Order of two Bloch levels at k = (0, 0, 1/2) in a monoclinic lattice with space group P2₁

A particle in the infinite continuum has H = −∇² + V, with

V = 0.1 C₁ − 0.1 C₂ − 0.1 C₃ + 0.05 C₄
C₁ = cos x
C₂ = sin x cos y
C₃ = cos z
C₄ = sin 2y

The coordinates are the phases bᵢ·r of the cell's reciprocal basis, so ∇² = ∂x² + 0.5∂x∂z + 0.75∂y² + 2∂z², with energies in units of ħ²b₁²/2m. Reciprocal vectors G = (h, j, l) have integer entries, and |G|² = h² + 0.5hl + 0.75j² + 2l².

At Bloch vector k = (0, 0, 1/2), sector A is even under (x, y, z) → (−x, y + π, −z). Sector B is odd under (−x, y + π, −z). Bound their lowest levels, E_A and E_B, and Δ = E_B − E_A.

Bounds and percentage ranges are rounded outwards (lower limits down, upper ones up). Percentages and bounds on Δ come from the printed numbers.

Term by term V ≥ −(0.1×1 + 0.1×1 + 0.1×1 + 0.05×1) = −0.35, and subdividing the cell proves V ≥ v = −0.277.

Sector A has symmetrized waves of kinetic energy 0.5, 1.25, 1.25, …, of which twelve are needed.

function | kinetic energy t | mean square
f₁ = cos(z/2) | 0.5 | 1/2
f₂ = cos(x − z/2) | 1.25 | 1/2
f₃ = cos y sin(z/2) | 1.25 | 1/4
f₄ = cos(x + z/2) | 1.75 | 1/2
f₅ = sin(x − z/2) cos y | 2 | 1/4
f₆ = sin(x + z/2) cos y | 2.5 | 1/4
f₇ = sin 2y cos(z/2) | 3.5 | 1/4
f₈ = cos(2x − z/2) | 4 | 1/2
f₉ = cos(x − z/2) sin 2y | 4.25 | 1/4
f₁₀ = cos(3z/2) | 4.5 | 1/2
f₁₁ = sin(2x − z/2) cos y | 4.75 | 1/4
f₁₂ = cos(x − 3z/2) | 4.75 | 1/2

C₁f₁ = (1/2) f₂ + (1/2) f₄
C₂f₁ = (1/2) f₅ + (1/2) f₆
C₃f₁ = (1/2) f₁ + (1/2) f₁₀
C₄f₁ = f₇
Vf₁ = −0.05 f₁ + 0.05 f₂ + 0.05 f₄ − 0.05 f₅ − 0.05 f₆ + 0.05 f₇ − 0.05 f₁₀
C₁f₂ = (1/2) f₁ + (1/2) f₈
C₂f₂ = (1/2) f₃ + (1/2) f₁₁
C₃f₂ = (1/2) f₄ + (1/2) f₁₂
C₄f₂ = f₉
Vf₂ = 0.05 f₁ − 0.05 f₃ − 0.05 f₄ + 0.05 f₈ + 0.05 f₉ − 0.05 f₁₁ − 0.05 f₁₂

So f₁ has energy θ = 0.5 − 0.05 = 0.45, and squared couplings (after normalization) w₂ = 0.05² = 0.0025, w₄ = 0.05² = 0.0025, w₅ = 0.05²/2 = 0.00125, w₆ = 0.05²/2 = 0.00125, w₇ = 0.05²/2 = 0.00125 and w₁₀ = 0.05² = 0.0025. Orthogonal to f₁ and f₂, H ≥ t + v ≥ 1.25 − 0.277 = 0.973. So E = 0.4413 is a lower bound if the Schur complement of H − E on f₁ and f₂ is nonnegative. Each other function lowers that by at most the product of its couplings over t + v − E, which leaves 1/2 × [[a, b], [b, c]], with
a = 0.0087 − 0.0025/1.0317 − 0.00125/1.2817 − 0.00125/1.7817 − 0.00125/2.7817 − 0.0025/3.7817 ≥ 0.00348
c = 0.8087 − 0.00125/0.5317 − 0.0025/1.0317 − 0.0025/3.2817 − 0.00125/3.5317 − 0.00375/4.0317 ≥ 0.80187
|b| = |0.05 + 0.0025/1.0317| ≤ 0.05243
As a > 0 and ac ≥ b², E_A ≥ 0.4413. From above, f₁ + u f₂ has energy (0.45 + 0.1 u + 1.25 u²)/(1 + u²), and u = −0.062 gives E_A ≤ 0.4469.

Sector B starts at t = 0.5, 1.25, 1.25, …, of which twelve are needed.

function | t | mean square
g₁ = sin(z/2) | 0.5 | 1/2
g₂ = sin(x − z/2) | 1.25 | 1/2
g₃ = cos y cos(z/2) | 1.25 | 1/4
g₄ = sin(x + z/2) | 1.75 | 1/2
g₅ = cos(x − z/2) cos y | 2 | 1/4
g₆ = cos(x + z/2) cos y | 2.5 | 1/4
g₇ = sin 2y sin(z/2) | 3.5 | 1/4
g₈ = sin(2x − z/2) | 4 | 1/2
g₉ = sin(x − z/2) sin 2y | 4.25 | 1/4
g₁₀ = sin(3z/2) | 4.5 | 1/2
g₁₁ = cos(2x − z/2) cos y | 4.75 | 1/4
g₁₂ = sin(x − 3z/2) | 4.75 | 1/2

C₁g₁ = −(1/2) g₂ + (1/2) g₄
C₂g₁ = (1/2) g₅ − (1/2) g₆
C₃g₁ = −(1/2) g₁ + (1/2) g₁₀
C₄g₁ = g₇
Vg₁ = 0.05 g₁ − 0.05 g₂ + 0.05 g₄ − 0.05 g₅ + 0.05 g₆ + 0.05 g₇ − 0.05 g₁₀
C₁g₂ = −(1/2) g₁ + (1/2) g₈
C₂g₂ = (1/2) g₃ − (1/2) g₁₁
C₃g₂ = (1/2) g₄ + (1/2) g₁₂
C₄g₂ = g₉
Vg₂ = −0.05 g₁ − 0.05 g₃ − 0.05 g₄ + 0.05 g₈ + 0.05 g₉ + 0.05 g₁₁ − 0.05 g₁₂

Here θ = 0.5 + 0.05 = 0.55, and w₂ = 0.05² = 0.0025, w₄ = 0.05² = 0.0025, w₅ = 0.05²/2 = 0.00125, w₆ = 0.05²/2 = 0.00125, w₇ = 0.05²/2 = 0.00125 and w₁₀ = 0.05² = 0.0025. Keeping g₁ and g₂, with E = 0.5411 below 1.25 − 0.277:
a = 0.0089 − 0.0025/0.9319 − 0.00125/1.1819 − 0.00125/1.6819 − 0.00125/2.6819 − 0.0025/3.6819 ≥ 0.00327
c = 0.7089 − 0.00125/0.4319 − 0.0025/0.9319 − 0.0025/3.1819 − 0.00125/3.4319 − 0.00375/3.9319 ≥ 0.70121
|b| = |−0.05 + 0.0025/0.9319| ≤ 0.04732
As a > 0 and ac ≥ b², E_B ≥ 0.5411. From above, g₁ + u g₂ has energy (0.55 − 0.1 u + 1.25 u²)/(1 + u²), and u = 0.071 gives E_B ≤ 0.5465.

So far 0.0942 ≤ Δ ≤ 0.1052, which already puts A lower. Now let P project on a sector's n functions of least kinetic energy, listed above or not. Ritz's upper bound ignores the rest. Schur's lower bound keeps the couplings to them, but lowers V to −0.277 among them. Aronszajn's lowers W = V + 0.277 ≥ 0 to WP(PWP)⁻¹PW, and also bounds the second level, which Temple's inequality needs.

sector | n | Ritz (upper) | Schur | Aronszajn | Temple | (upper − best lower)/splitting | time
A | 1 | 0.4500 | 0.4401 | 0.4405 | 0.4284 | 9.5% | 3 ms
A | 4 | 0.4469 | 0.4413 | 0.4415 | 0.4352 | 5.4% | 3 ms
A | 9 | 0.4433 | 0.4421 | 0.4421 | 0.4384 | 1.2% | 3 ms
A | 20 | 0.4422501 | 0.4422458 | 0.4422459 | 0.4422216 | 0.0042% | 3 ms
A | 45 | 0.44224621 | 0.44224609 | 0.44224609 | 0.44224488 | 0.00012% | 6 ms
B | 1 | 0.550 | 0.538 | 0.539 | 0.523 | 11% | 3 ms
B | 4 | 0.5465 | 0.5411 | 0.5413 | 0.5326 | 5.2% | 4 ms
B | 9 | 0.5433 | 0.5420 | 0.5420 | 0.5370 | 1.3% | 5 ms
B | 20 | 0.5421605 | 0.5421566 | 0.5421566 | 0.5421268 | 0.0039% | 6 ms
B | 45 | 0.54215691 | 0.54215679 | 0.54215679 | 0.54215523 | 0.00012% | 10 ms

Hence 0.09991058 ≤ Δ ≤ 0.09991082, and A is lower. Among all the levels at this k (uncertified), E_A is band 1 and E_B is band 2.

First-order perturbation theory gives Δ = 0.1. Second order gives 0.45 − 0.0025/0.75 − 0.0025/1.25 − 0.00125/1.5 − 0.00125/2 − 0.00125/3 − 0.0025/4 ≈ 0.44216667 for A, which is provably too low, by 0.079% to 0.080% of |Δ|. For B it gives 0.55 − 0.0025/0.75 − 0.0025/1.25 − 0.00125/1.5 − 0.00125/2 − 0.00125/3 − 0.0025/4 ≈ 0.54216667, which is provably too high, by 0.0097% to 0.0099% of |Δ|.

Against E_B ≈ 0.5421568 (from a more precise calculation), at n = 9 the Ritz value, 0.5432133, is 0.0010565 too high and the Schur bound, 0.5420618, is 0.0000950 too low. The omitted part of the state has mean kinetic energy 4.0 and mean potential 0.01 (uncertified), where the bound assumes −0.277. Giving every omitted function the least of their kinetic energies, 3.5, makes the Schur bound 0.5418040, which multiplies its error by 3.7. Using the floor −0.35 instead makes the Schur bound 0.5420349, which multiplies its error by 1.3.